Conditions for an energy difference from 2-RDM bounds: two empty orbitals and two lone pairs of glyoxylic acid with its O1–C2 bond stretched to 2.65 Å

Glyoxylic acid (C₂H₂O₃, SMILES O=CC(=O)O, with its heavy atoms numbered from the left), with its O1–C2 bond stretched from 1.19 to 2.65 Å. It lies in the xy plane. We keep 4 electrons in 4 localized RHF/6-31G* orbitals, and freeze the other 34. Filled in the mean field: 1 = sp(C2), 2 = pz(O1). Empty: 3 = pz(C2), 4 = p(O1).

H = Σ h_pq E_pq + ½ Σ (pq|rs)(E_pq E_rs − δ_qr E_ps), where E_pq = a_p†a_q + b_p†b_q, and a and b annihilate up and down electrons. Our bounds are for this finite model, defined by these rounded integrals, with h_pq = h_qp, (pq|rs) = (qp|rs) = (rs|pq) and all others zero. All energies are in millihartree.
h11 = −1609, h22 = −1813, h33 = −1296, h44 = −1817, h14 = −79, h23 = 9
(11|11) = 628, (11|22) = 248, (11|33) = 534, (11|44) = 282, (22|22) = 796, (22|33) = 193, (22|44) = 706, (33|33) = 613, (33|44) = 218, (44|44) = 773
(12|12) = 1, (13|13) = 69, (14|14) = 33, (23|23) = 1, (24|24) = 39, (34|34) = 3
(11|14) = −74, (11|23) = 6, (22|14) = 80, (22|23) = −19, (33|14) = −71, (33|23) = 8, (44|14) = 84, (44|23) = −15
(12|13) = 3, (12|24) = 6, (12|34) = −1, (13|24) = 1, (13|34) = −13, (14|23) = −4, (24|34) = −1

Let Δ be the energy of the lowest doublet with 5 electrons less that of the lowest singlet with 4, which is the energy of attaching an electron within these orbitals. The difference of two lower bounds only estimates Δ. A rigorous window takes each lower bound against the other state's upper bound, so its width is the sum of the two gaps. Which conditions narrow it? The variational 2-RDM (two-electron reduced density matrix) lower bound, or bootstrap, is a semidefinite program. Its unknowns are the one- and two-body moments (expectation values), and it minimizes ⟨H⟩ under conditions that the true state meets. The moments that it finds, the minimizer, need not be those of any state. They can be taken real, and averaged over spin rotations and the changes of orbitals' signs that leave H unchanged. For an open shell, averaging over rotations makes the program smaller but the bound weaker. We start with the sum rules ⟨N⟩ = 4, ⟨E_pq N⟩ = 4⟨E_pq⟩ and ⟨S²⟩ = 0 for the singlet, or ⟨N⟩ = 5, ⟨E_pq N⟩ = 5⟨E_pq⟩ and ⟨S²⟩ = ¾ for the doublet, and with ⟨O†O⟩ ≥ 0 for every O that removes two electrons (the P condition), adds two (Q) or moves one (G). At each step we try further conditions, going on to larger ones, up to a limit, if none gains much. We shortlist them by their results, and from that list keep for both states the cheapest that narrows the window at least half as much as the best. Where a cost differs between the states we give the larger.

For orbital 1, say, n1 = E11, m1 = 2 − n1, q1 = n1 − 1, S1 is its spin, and z1 and s1 project on zero and single occupation. Numbers are computed in floating point unless they are called proved. Proved bounds are rounded outwards. Unproved energies and gains can be off by 1 in their last digit, as we round them so that they add up. Working uses the printed numbers, an expectation value given without working uses the unrounded moments, and a 0 may be a small number rounded.

The upper bounds come from trial states. Their main configurations are given as the number of electrons in each orbital, with their weights rounded down.
With 4 electrons, the lowest singlet eigenvector is at −4516.678, with 1111 85.5%, 2110 11.8%, 2200 1.3%, 0112 0.57%, 1201 0.41%, 2002 0.18%.
With 5 electrons, the lowest doublet eigenvector is at −4436.731, with 2111 73.9%, 1112 19.3%, 2201 6.4%, 0221 0.15%, 1022 0.03%.
They put Δ at 79.947.

Step 1. P, Q and G leave gaps of 2.971 and 52.595. So the difference of the two lower bounds has an error of −49.624, and the window on Δ has width 55.566.

We look at the singlet. We show a few of the moments, rounded, in units of 10⁻⁴. We mostly pick ones that differ a lot from the trial state's, or that a test below depends on.
moment | meaning | trial state | minimizer
s1 | sp(C2) singly occupied | 8598 | 8380
S1·S2 | spin correlation of sp(C2) and pz(O1) | −4155 | −3198
S1·S4 | spin correlation of sp(C2) and p(O1) | −4430 | −5222
S2·S3 | spin correlation of pz(O1) and pz(C2) | −5332 | −6179
S3·S4 | spin correlation of pz(C2) and p(O1) | −4155 | −3203
E32 | an electron from pz(O1) to pz(C2) | 1176 | 1623
E41 | an electron from sp(C2) to p(O1) | 3166 | 3463
Against the trial state, the minimizer changes the terms of H that move no electrons by +11.97. Among the others, it saves most on moving an electron from sp(C2) to p(O1) (−12.53).

To find the numbered tests, we scan thousands of simple inequalities at the minimizer, and pick a few that it breaks, favouring short ones with a large estimated gain.

(1) W = 3 S1·S4 − 5 S1·S3 vanishes unless sp(C2) has an unpaired electron. If only orbital 4 has one too, W ≥ −9/4, and if only 3 has, W ≥ −5/4. If both have, W is −½ in the quartet and −3 or 4 in the doublets. So W ≥ −3 s1.
⟨3 s1 + 3 S1·S4 − 5 S1·S3⟩ = 3(8380) + 3(−5222) − 5(2135) = −1201, which is impossible. The trial state gives 1820. Mixing in 1201/3021 ≈ 40% of the trial state would repair it, so alone it can close at most that much of the gap.

We look at the doublet. The unit is now 10⁻³.
moment | meaning | trial state | minimizer
q2 | excess electrons in pz(O1) | 66 | 232
q3 | excess electrons in pz(C2) | −63 | −213
q2q4 | excess electrons in pz(O1) times excess electrons in p(O1) | −1 | −105
S2·S3 | spin correlation of pz(O1) and pz(C2) | −655 | −433
E31² | a pair from sp(C2) to pz(C2) | −20 | −112
Against the trial state, the minimizer changes the terms of H that move no electrons by −52.43. Among the others, it saves most on moving a pair from sp(C2) to pz(C2) (−6.39).

(2) An odd number of electrons in sp(C2), pz(O1) and pz(C2) leaves a net spin. With Y = m1 + q2 − q3 − 1 and T = S1 + S2 + S3, Y + 2Tz is odd, so its square is at least 1, and averaging over rotations gives 3Y² + 4T² ≥ 3.
⟨Y²⟩ = ⟨3 − m1 − 2 q2 + 2 q3 + 2 z1 − s2 − s3 + 2 m1q2 − 2 m1q3 − 2 q2q3⟩ = 3000 − 208 − 2(232) + 2(−213) + 2(18) − 768 − 769 + 2(7) − 2(125) − 2(−119) = 403
⟨T²⟩ = ⟨¾ s1 + ¾ s2 + ¾ s3 + 2 S1·S2 + 2 S1·S3 + 2 S2·S3⟩ = ¾(171) + ¾(768) + ¾(769) + 2(−71) + 2(17) + 2(−433) = 307
⟨3Y² + 4T² − 3⟩ = 3(403) + 4(307) − 3000 = −563, which is impossible. The trial state gives 187.

(3) X = q2 + q4, the electrons in pz(O1) and p(O1) less 2, takes integer values, so X² ≥ X.
⟨X⟩ = ⟨q2 + q4⟩ = 232 + 189 = 421
⟨X²⟩ = ⟨2 − s2 − s4 + 2 q2q4⟩ = 2000 − 768 − 795 + 2(−105) = 227
⟨½X(X − 1)⟩ = ½(227) − ½(421) = −97, which is impossible. The trial state gives 0.1.

Erdahl's T1 condition is ⟨O†O + OO†⟩ ≥ 0 for any sum O of products of three annihilators. The three-body terms cancel. T2 is like T1, but for products of a creator followed by two annihilators. Braces limit O to some orbitals. Three sets in braces give the orbitals for each of O's three factors. We can ask that a few orbitals have a positive reduced density matrix, with only the electron numbers and spins that the other orbitals can complete. Its higher moments are new unknowns, shared with any other condition on those orbitals.
A condition's cost is its number of Lagrange multipliers: one for an equation or inequality, and r(r + 1)/2 for each spin block with r rows, which makes 424 for P, Q and G. Its gain is the rise in the bound when we add it and solve again.
To search for good orbitals for a type of condition, we estimate the gains of many choices for one state, solve with up to three of the most promising, and list the best for that state. Other candidates may just take the orbitals of a numbered test. In all we solve with 12 conditions, and list 9.
condition | cost | singlet's gain | doublet's gain | error | width
(1) alone | 1 | 0.039 | 0.000 | −49.663 | 55.527
(3) for every choice of orbitals | 6 | 0.037 | 26.202 | −23.459 | 29.327
(2) for every choice of orbitals | 12 | 0.009 | 0.102 | −49.531 | 55.455
density matrix of {2,4} | 15 | 0.036 | 26.202 | −23.458 | 29.328
T1 on {1,3,4} | 37 | 0.656 | 8.912 | −41.368 | 45.998
T2 on {1,2}†{1}{3,4} | 46 | 0.435 | 0.162 | −49.897 | 54.969
density matrix of {1,3,4} | 78 | 1.689 | 46.771 | −4.542 | 7.106
density matrix of {1,2,4} | 78 | 1.710 | 44.804 | −6.530 | 9.052
density matrix of {1,2,3} | 78 | 0.905 | 27.224 | −23.305 | 27.437
We keep (3) for every choice of orbitals, and the gaps become 2.934 and 26.393.

Step 2. The doublet has the larger gap.
moment | meaning | trial state | minimizer
s2 | pz(O1) singly occupied | 933 | 681
m1q2 | holes in sp(C2) times excess electrons in pz(O1) | 3 | 200
S1·S4 | spin correlation of sp(C2) and p(O1) | 0 | −214
E41 | an electron from sp(C2) to p(O1) | 329 | 338
E41² | a pair from sp(C2) to p(O1) | 0 | −84

The negative eigenvalues of the whole T1 matrix, over spin orbitals, add up to −292 in those units, with most weight on products of the orbitals 234 (38%), 123 (21%), 133 (11%) and 334 (10%). Those of T2 add up to −1117, led by 2†13 (8%), 3†24 (7%), 1†13 (7%) and 2†24 (7%).

(4) An odd number of electrons in sp(C2), pz(O1), pz(C2) and p(O1) leaves a net spin. With Y = m1 − q2 − q3 − q4 and T = S1 − S2 − S3 + S4, Y + 2Tz is odd, so 3Y² + 4T² ≥ 3.
⟨Y²⟩ = ⟨3 + m1 + 2 z1 − s2 − s3 − s4 − 2 m1q2 − 2 m1q3 − 2 m1q4 + 2 q2q3 + 2 q2q4 + 2 q3q4⟩ = 3000 + 405 + 2(16) − 681 − 838 − 686 − 2(200) − 2(117) − 2(119) + 2(16) + 2(−135) + 2(−61) = 0
⟨T²⟩ = ⟨¾ s1 + ¾ s2 + ¾ s3 + ¾ s4 − 2 S1·S2 − 2 S1·S3 + 2 S1·S4 + 2 S2·S3 − 2 S2·S4 − 2 S3·S4⟩ = ¾(373) + ¾(681) + ¾(838) + ¾(686) − 2(−22) − 2(70) + 2(−214) + 2(−475) − 2(105) − 2(−57) = 363.5
⟨3Y² + 4T² − 3⟩ = 3(0) + 4(363.5) − 3000 = −1546, which is impossible. The trial state gives 722. So alone it can close at most 1546/2268 ≈ 68% of the gap.

T2′ extends T2 by letting each of its two squares add its own single annihilators, on any of the same orbitals, to O.
We solve with 15 conditions, and list 9.
condition | cost | singlet's gain | doublet's gain | error | width
(4) alone | 1 | 0.000 | 0.306 | −23.153 | 29.021
(4) for every choice of orbitals | 3 | 0.000 | 0.306 | −23.153 | 29.021
T2 on {2}†{3}{1,4} | 13 | 0.023 | 0.454 | −23.028 | 28.850
density matrix of {2,3} | 15 | 0.000 | 0.007 | −23.452 | 29.320
T1 on {1,3,4} | 37 | 0.645 | 0.439 | −23.665 | 28.243
T2′ on {2,3} | 81 | 0.000 | 0.001 | −23.458 | 29.326
density matrices of {1,2,4} and {1,3,4} | 156 | 1.699 | 20.710 | −4.448 | 6.918
T2 on {2,3,4}†{3}{1,2,4} | 216 | 0.715 | 0.573 | −23.601 | 28.039
all of T1 | 220 | 2.465 | 1.898 | −24.026 | 24.964
We keep the density matrices of {1,2,4} and {1,3,4}, and the gaps become 1.235 and 5.683.

Step 3. The doublet has the larger gap. The unit is now 10⁻⁴.
moment | meaning | trial state | minimizer
s2 | pz(O1) singly occupied | 9332 | 8331
S1·S4 | spin correlation of sp(C2) and p(O1) | 0 | −427
S2·S4 | spin correlation of pz(O1) and p(O1) | 990 | 1081
E32 | an electron from pz(O1) to pz(C2) | 3066 | 2687
E41 | an electron from sp(C2) to p(O1) | 3286 | 3663

(5) W = 5 S2·S3 − 3 S2·S4 vanishes unless pz(O1) has an unpaired electron. If only orbital 3 has one too, W ≥ −15/4, and if only 4 has, W ≥ −¾. If both have, W is ½ in the quartet and −4 or 3 in the doublets. So W ≥ −4 s2.
⟨4 s2 + 5 S2·S3 − 3 S2·S4⟩ = 4(8331) + 5(−6236) − 3(1081) = −1099, which is impossible. The trial state gives 1620. So alone it can close at most 1099/2719 ≈ 40% of the gap.

We solve with 10 conditions, and list 5.
condition | cost | singlet's gain | doublet's gain | error | width
(5) alone | 1 | 0.000 | 0.208 | −4.240 | 6.710
T1 on {2,3,4} | 37 | 0.152 | 0.169 | −4.431 | 6.597
T2 on {2,3}†{3}{1,4} | 46 | 0.391 | 0.596 | −4.243 | 5.931
density matrix of {1,2,3} | 78 | 0.325 | 2.212 | −2.561 | 4.381
all of T1 | 220 | 1.087 | 2.374 | −3.161 | 3.457
We keep the density matrix of {1,2,3}, and the gaps become 0.910 and 3.471.

For comparison, P, Q and G would leave 0.469 and 42.469 with all of T1 at a cost of 220, or 0.210 and 48.011 with all of T2′ at a cost of 2928.

For the member of the multiplet with Sz = S, which S₊ annihilates, instead of the average over rotations, P, Q and G alone would cost 1156 and leave an energy gap of 45.009 for the doublet.

For the conditions that we kept, the Lagrange multipliers write H as a constant plus terms with nonnegative expectation values (a sum-of-squares certificate, too long to print). Rounding them and the trial states, checking in exact arithmetic and rounding the result outwards proves −4517.589 ≤ E(singlet) ≤ −4516.678 and −4440.203 ≤ E(doublet) ≤ −4436.730.
So 76.475 ≤ Δ ≤ 80.859.